Ising model on the Shastry–Sutherland lattice, with J₁, J₂, J₅, Y and h

The infinite Shastry–Sutherland lattice has sites (1,−2), (−2,−1), (2,1), (−1,2), repeated with periods (6,0) and (0,6), with metric R² = x² + y². Each site has a spin σ = ±1, and H = Σ J σᵢσⱼ + Σ Y σᵢσⱼσₖσₗ − Σ h σᵢ, counting each pair once, with couplings labelled by symmetry class. Y acts on every image of the square (1,−2), (−2,−1), (2,1), (−1,2) (1/2 per site).

class | R² | example | pairs per site
1 | 8 | (4,−1) to (2,1) | 1/2
2 | 10 | (2,1) to (−1,2) | 2
5 | 34 | (1,−2) to (−4,1) | 2

Bound the ground-state energy per site, E₀, for (J₁, J₂, J₅, Y, h) = (4, 1, 1, −1, 11), (8, 2, −1, 1, 15), (−3, 2, −1, 1, 2), (8, 3, −1, −1, 2) and (3, −1, 1, 1, 1).

With spatial averages M = ⟨σ⟩, C = ⟨σᵢσⱼ⟩ and U = ⟨σᵢσⱼσₖσₗ⟩, the energy per site is E = (1/2)J₁C₁ + 2J₂C₂ + 2J₅C₅ + (1/2)YU − hM. An inequality that holds in every state of a small cluster can be averaged over all the cluster's symmetry images. That makes it a linear constraint on these moments in any configuration, periodic or not. Below, a, b, c, … are the values on a cluster's sites, in order, and brackets give the classes of their pairs. Each step adds a constraint that the last optimum violates, and minimizes E again. The steps were picked from a wider search, with the final certificate known.

For (4, 1, 1, −1, 11), E = −11M + 2C₁ + 2C₂ + 2C₅ − (1/2)U. Term by term, E ≥ −35/2 at the moments (M, C₁, C₂, C₅, U) = (1, −1, −1, −1, 1).
On the pair a (1,−2), b (−4,1) [in class 5], L₁ = ⟨(1−a)(1−b)⟩ = 1 − 2M + C₅ ≥ 0. It was −2 at the last optimum; now linear programming gives E ≥ −27/2 at (1, −1, −1, 1, 1).
On (2,1), (−1,2) [in class 2], L₂ = ⟨(1−a)(1−b)⟩ = 1 − 2M + C₂ ≥ 0. It was −2; now E ≥ −19/2 at (1, −1, 1, 1, 1).
On (4,−1), (2,1) [in class 1], L₃ = ⟨(1−a)(1−b)⟩ = 1 − 2M + C₁ ≥ 0. It was −2; now E ≥ −13/2 at (0, −1, −1, −1, 1).
On the triangle a (4,−1), b (−1,2), c (1,4) [bc in class 1; ab, ac in 5], ⟨(a+b+c)²⟩ = 3 + 2C₁ + 4C₅ ≥ 1, as the sum is odd, so L₄ = 1 + C₁ + 2C₅ ≥ 0. It was −2; now E ≥ −37/6 at (1/3, −1/3, −1/3, −1/3, 1).
On a (4,−1), b (2,1), c (−1,2), d (1,4) [ab, cd in 1; bc, bd in 2; ac, ad in 5], ⟨(a+b+c+d−1)²⟩ = 5 − 8M + 4C₁ + 4C₂ + 4C₅ ≥ 1, so L₅ = 1 − 2M + C₁ + C₂ + C₅ ≥ 0. It was −2/3; now E ≥ −6 at (1/2, 0, 0, 0, 1).
The certificate is E + 6 = (7/4)L₁ + (7/4)L₂ + (7/4)L₃ + (1/4)L₅ + (1/2)(1 − U), in which no term is negative. From above, a search of periodic cells suggests σ = −1 only where x − y ≡ 1, 11 mod 12 (8-site cell). Per cell 2 of 4, 8 of 16 and 8 of 16 pairs are antiparallel, which matches the optimum, so E₀ = −6.
Relative to the ordering energy (a uniformly random configuration’s energy minus this one’s), 6, the gap went 192%, 125%, 58%, 8.3%, 2.8%, 0, and dropping one constraint reopens it to 58% (L₁), 58% (L₂), 58% (L₃) or 2.8% (L₅). For general couplings the multipliers are (4J₅ + h − J₁ − 4J₂)/4 on L₁, (4J₂ + h − J₁ − 4J₅)/4 on L₂, (J₁ − 4J₂ − 4J₅ + h)/4 on L₃, (J₁ + 4J₂ + 4J₅ − h)/4 on L₅ and −Y/2 on (1 − U). Varying h alone, the proof holds for 4 ≤ h ≤ 12. Below 4 the structure is beaten by σ = −1 only where x ≡ 1 mod 3 (4-site cell), with moments (0, −1, 0, 0, 1). Above 12 it is beaten by σ = +1 everywhere, with moments (1, 1, 1, 1, 1).

For (8, 2, −1, 1, 15), E = −15M + 4C₁ + 4C₂ − 2C₅ + (1/2)U. With L₁ to L₅, E ≥ −21/2 at (0, −1, −1, 1, −1).
On the sites of L₄, (b+c−a)² ≥ 1 gives L₆ = 1 + C₁ − 2C₅ ≥ 0. It was −2; now E ≥ −19/2 at (1, 1, 1, 1, −1).
On the square a (1,−2), b (−2,−1), c (2,1), d (−1,2), add these lines, whose means follow the arrows:
  −(ab + ac + bd + cd) → −4C₂
  2abcd → 2U
Over 2⁴ states the least sum is −2, so L₇ = 1 − 2C₂ + U ≥ 0. It was −2; now E ≥ −9 at (1/2, 0, 0, 1/2, −1).
The certificate is E + 9 = (9/2)L₂ + 3L₃ + L₆ + (1/4)L₇ + (1/4)(1 + U). Take σ = −1 only where y ≡ 4, 11 mod 12 (8-site cell). Per cell 2 of 4, 8 of 16 and 4 of 16 pairs are antiparallel, which matches the optimum, so E₀ = −9.
Relative to the ordering energy, 9, the gap went 17%, 5.6%, 0, and dropping one constraint reopens it to 94% (L₂), 20% (L₃), 17% (L₆) or 5.6% (L₇). As C₅ = 1/2 − (1/2)L₂ + (1/2)L₃ − (1/2)L₆ − (1/4)L₇ + (1/4)(1 + U), any configuration within ε of E₀ has 1/2 − ε ≤ C₅ ≤ 1/2 + ε.

For (−3, 2, −1, 1, 2), E = −2M − (3/2)C₁ + 4C₂ − 2C₅ + (1/2)U. With L₁ to L₇, E ≥ −8 at (0, 1, −1, 1, −1).
On (4,−1), (2,1), (−1,2) [ab in 1; bc in 2; ac in 5], (b+c−a)² ≥ 1 gives L₈ = 1 − C₁ + C₂ − C₅ ≥ 0. It was −2; now E ≥ −14/3 at (0, −1/3, −1, 1/3, −1).
On (2,1), (−1,2), (1,4) [bc in 1; ab, ac in 2], (a+b+c)² ≥ 1 gives L₉ = 1 + C₁ + 2C₂ ≥ 0. It was −4/3; now E ≥ −4 at (1/4, 0, −1/2, 1/2, −1).
On the sites of L₅, ⟨(b+c+d−a−1)²⟩ = 5 − 4M + 4C₂ − 4C₅ ≥ 1, so L₁₀ = 1 − M + C₂ − C₅ ≥ 0. It was −1/4, but (1/5, 1/5, −3/5, 1/5, −1) still reaches −4.
On the sites of L₇, add:
  ab + ac + bd + cd → 4C₂
  2abcd → 2U
Over 2⁴ states the least sum is −2, so L₁₁ = 1 + 2C₂ + U ≥ 0. It was −6/5; now E ≥ −17/5 at (1/5, 1/5, −3/5, 1/5, 1/5).
On a (1,−2), b (−2,−1), c (2,1), d (−1,2), e (1,4), add:
  2ce + ab + ac + bd + cd → 6C₂
  −2be → −2C₅
  ad − bc → 0, in a further class 3, with R² = 20
  abcd → U
Over 2⁵ states the least sum is −3, so L₁₂ = 3 + 6C₂ − 2C₅ + U ≥ 0. It was −4/5; now E ≥ −10/3 at (1/3, 1/3, −1/3, 1/3, −1/3).
The certificate is E + 10/3 = (5/6)L₂ + (3/2)L₈ + (1/3)L₁₀ + (5/12)L₁₁ + (1/12)L₁₂. Take σ = −1 only where x − y ≡ 0, 1, 8 mod 9 (12-site cell). Per cell 2 of 6, 16 of 24 and 8 of 24 pairs are antiparallel, which matches the optimum, so E₀ = −10/3.
Relative to the ordering energy, 10/3, the gap went 140%, 40%, 20%, 20%, 2.0%, 0, and dropping one constraint reopens it to 13% (L₂), 30% (L₈), 2.0% (L₁₀), 5.0% (L₁₁) or 2.0% (L₁₂). The simpler choice of σ = −1 only where x ≡ 1 mod 2 (4-site cell) has moments (0, 1, −1, −1, 1), so the certificate's nonzero term is L₁₀ = 1, and it lies (1/3)·1 = 1/3 above the lower bound.

For (8, 3, −1, −1, 2), E = −2M + 4C₁ + 6C₂ − 2C₅ − (1/2)U. With L₁ to L₁₂, E ≥ −31/6 at (1/3, −1/3, −1/3, 1/3, 1).
On the sites of L₁₂, add:
  −(a + c + d + e) → −4M
  de → C₁
  cd + ce → 2C₂
  −be → −C₅
  −abcd → −U
Over 2⁵ states the least sum is −3, so L₁₃ = 3 − 4M + C₁ + 2C₂ − C₅ − U ≥ 0. It was −2/3; now E ≥ −49/10 at (1/5, −3/5, −1/5, 1/5, 1).
The certificate is E + 49/10 = (1/5)L₃ + (4/5)L₆ + (13/5)L₉ + (2/5)L₁₃ + (1/10)(1 − U). Take σ = −1 only where 2x − y ≡ 0, 1, 3, 4 mod 10 (20-site cell). Per cell 8 of 10, 24 of 40 and 16 of 40 pairs are antiparallel, which matches the optimum, so E₀ = −49/10.
Relative to the ordering energy, 49/10, the gap went 5.4%, 0, and dropping one constraint reopens it to 33% (L₆), 60% (L₉) or 5.4% (L₁₃). Dropping just L₃ costs nothing. For general couplings the multipliers are (4J₁ − 8J₂ + 8J₅ + h)/10 on L₃, (J₁ − 2J₂ − 8J₅ − h)/10 on L₆, (J₁ + 3J₂ + 2J₅ − h)/5 on L₉, (2J₂ + h − J₁ − 2J₅)/5 on L₁₃ and (2J₁ − 4J₂ + 4J₅ − 5Y − 2h)/10 on (1 − U). Varying h alone, the proof holds for 0 ≤ h ≤ 5/2.

For (3, −1, 1, 1, 1), E = −M + (3/2)C₁ − 2C₂ + 2C₅ + (1/2)U. With L₁ to L₁₃, E ≥ −3 at (1/3, −1/3, 1, −1/3, 1).
On the sites of L₉, (b+c−a)² ≥ 1 gives L₁₄ = 1 + C₁ − 2C₂ ≥ 0. It was −4/3; now E ≥ −7/3 at (1/3, −1/3, 1/3, −1/3, −1/3).
On a (1,−2), b (−2,−1), c (4,−1), d (−4,1), e (2,1), f (−1,2), g (1,4), add:
  −(b + c + d + g) → −4M
  2bd + ce → 3C₁
  −(ac + ae + bf + df + ef) → −5C₂
  ad + bg + cg + dg → 4C₅
  abef → U
Over 2⁷ states the least sum is −5, so L₁₅ = 5 − 4M + 3C₁ − 5C₂ + 4C₅ + U ≥ 0. It was −2/3; now E ≥ −11/5 at (1/5, −3/5, 1/5, −1/5, −3/5).
The certificate is E + 11/5 = (1/10)L₃ + (3/5)L₄ + (3/10)L₇ + (1/5)L₁₄ + (1/5)L₁₅. Take σ = −1 only where y ≡ 1, 2, 5, 13 mod 15 (20-site cell). Per cell 8 of 10, 16 of 40 and 24 of 40 pairs are antiparallel, which matches the optimum, so E₀ = −11/5.
Relative to the ordering energy, 11/5, the gap went 36%, 6.1%, 0, and dropping one constraint reopens it to 48% (L₄), 14% (L₇), 14% (L₁₄) or 6.1% (L₁₅). Dropping just L₃ costs nothing. As C₂ = 1/5 + (2/5)L₃ + (2/5)L₄ + (1/5)L₇ − (1/5)L₁₄ − (1/5)L₁₅, any configuration within ε of E₀ has 1/5 − ε ≤ C₂ ≤ 1/5 + 4ε.

The searches whose results were kept took 0.8 s.